Jaynes–Cummings–Hubbard model on the zigzag chain at filling 1

Each site of the infinite zigzag chain (short bonds join i to i + 1, and long bonds i to i + 2) holds any number of photons a, and one two-level atom with lowering operator σ, so that n = a†a + σ†σ counts excitations. A site has 2 short bonds and 2 long bonds.
H = −Σ_short K_ij − 0.1 Σ_long K_ij + Σ u_i, with K_ij = a_i†a_j + h.c. and u = −20σ†σ − 20(a†σ + σ†a).
Bound e, the lowest energy per site at mean density ⟨n⟩ = 1.

Bounds and percentage ranges are rounded outwards (lower ends down, upper ends up), and the tail's coefficients down. Gaps and other percentages come from the printed numbers.

Anderson's bound writes H as a sum of overlapping cluster Hamiltonians h, each at least its lowest level. A chemical potential handles the density: replacing u by v = u + 10.5n shifts e by 10.5. Each h conserves N = Σ n, so small N can be diagonalized (levels at or near the minimum are rounded down, to certified floors). For the tail of large N, h is bounded by a sum of one-site floors, since ±K_ij ≤ n_i + n_j, and a tangent to the lower polariton, −10 − √(100 + 400n), gives u ≥ −6889/252 − (400/63)n.
A short bond has h = −K₁₂ + (5/11)(v₁ + v₂). On |σ, σ⟩, |a, σ⟩, |a, a⟩, |aσ, 0⟩, |a², 0⟩ (symmetrized) it is [−95/11, −(100/11)√2, 0, 0, 0; −(100/11)√2, 5/11, −(100/11)√2, −1, 0; 0, −(100/11)√2, 105/11, 0, −2; 0, −1, 0, 5/11, −(100/11)√2; 0, 0, −2, −(100/11)√2, 105/11]. For N = 0…5 the lowest levels are 0, −10.22312, −19.935681, −19.892, −19.40207, −18.56647. For whole n the floor is 0.88672n − 12.427 ≥ 0.85n − 12.427 on each end, so h ≥ 0.85N − 24.854, which is at least −19.754 from N = 6 on.
A long bond has 0.1 times the h of a short bond.
So e ≥ −10.5 − 19.935681 − 1.993569 ≥ −32.42925.

Trial states bound e from above. The best Gutzwiller product of one-site states that was found has n = 1. On-site energy −32.3606798 and hopping 0 give e ≤ −32.36067. Products of clusters of 2 sites, holding 1/2 of the short bonds, give −32.37484. A pair gas starts from n = 1 everywhere, each site in its lowest state, with energy −32.36068. Exciting a bond to the normalized first-order correction to its two sites costs Δ = 24.776, with matrix element τ = 0.83776 and 0.083776 on short and long bonds. Let ψ be the square root of a distribution that excites disjoint bonds with weight y² each, y = 0.034 and 0.0034. As ψ ≥ 0 and no off-diagonal element of H is positive, other hops can be dropped, and a bond that is excited with probability w adds at most w(Δ − 2τ/y). The monomer–dimer recursion gives w ≥ 0.0011519 and 0.000011506. With 1 and 1 bonds per site that adds at most −0.02850, so e ≤ −32.38918. Matrix-product states of bond dimension 2, 4, 8 and 12 give −32.37534, −32.38995, −32.38995 and −32.38995.

In the table, a cluster's bonds first have equal weights within a class, each with its share of its ends. Then each u, n and bond gets its own weight. The chemical potential is optimized for every entry. Sectors up to the listed N are certified one by one, on symmetric states, which hold the lowest level by Perron–Frobenius. A star is all the bonds at one site. A star's rim is the bonds among its tips. An asterisk means that the tail's floor is reached, so a higher N could do better. Gaps from the reweighted bounds to −32.38995 are relative to T = 0.0593, the size of the hopping energy in the matrix-product state.
clusters | sites | N ≤ | states in the largest sector | e ≥ (equal) | e ≥ (reweighted) | gap | seconds
bonds | 2, 2 | 18 | 37 | −32.42925 | −32.42925 | 66% | 0.1
pairs of adjacent bonds of one class | 3, 3 | 10 | 211 | −32.40858 | −32.39888* | 15% | 0.7
triangles | 3 | 10 | 211 | −32.40373 | −32.39760 | 13% | 0.4
two triangles on one bond | 4 | 15 | 4540 | −32.39869 | −32.39221 | 3.8% | 2
stars | 5 | 23 | 102460 | −35.89927* | −32.39379* | 6.5% | 230
stars with their rims | 5 | 15 | 34614 | −32.39602 | −32.39171 | 3.0% | 10

Once averaged over the lattice's symmetries, a state has the same ⟨n⟩, ⟨u⟩ and ⟨K⟩ throughout each class, and reweighting exploits that. The optimum of the equally weighted stars with their rims has these uncertified averages:
part | averages | its best share of the class's u or K
α: 1 site of degree 4 | ⟨n⟩ = 1.00, ⟨u⟩ = −32.332 | 0.45
β: 2 sites of degree 3 | ⟨n⟩ = 1.00, ⟨u⟩ = −32.332 | 0.45
γ: 2 sites of degree 2 | ⟨n⟩ = 1.00, ⟨u⟩ = −32.311 | 0.10
2 short bonds α–β | ⟨K⟩ = 0.06 | 0.72
2 long bonds α–γ | ⟨K⟩ = 0.02 | 0.68
1 long bond β–β | ⟨K⟩ = 0.01 | 0.32
2 short bonds β–γ | ⟨K⟩ = 0.08 | 0.28
After reweighting, ⟨u⟩ = −32.326 to −32.321 on sites, ⟨K⟩ = 0.06 on short bonds and ⟨K⟩ = 0.01 to 0.02 on long bonds. Leaving the weights of n, of u or of the bonds unoptimized gives −32.39359, −32.39458 or −32.39282. With all weights free, also making equivalent sites agree on every P(n) up to n = 4 gives −32.39020. Thus −32.39020 ≤ e ≤ −32.38995, and the Gutzwiller bound is too high by 49% to 50% of T.

With the hopping scaled by s, using reweighted two triangles on one bond (the Gutzwiller bound stays at −32.36067):
s | e ≥
1/4 | −32.36260
1/2 | −32.36841
3/4 | −32.37819
5/4 | −32.41062 (limited by the tail)
3/2 | −32.43364 (limited by the tail)
2 | −32.49265 (limited by the tail)
As e is concave in s, the true hopping energy at s = 1 is at least (−32.41062 + 32.38995)/0.25 = −0.08268 and at most (−32.38995 + 32.37819)/0.25 = −0.04704.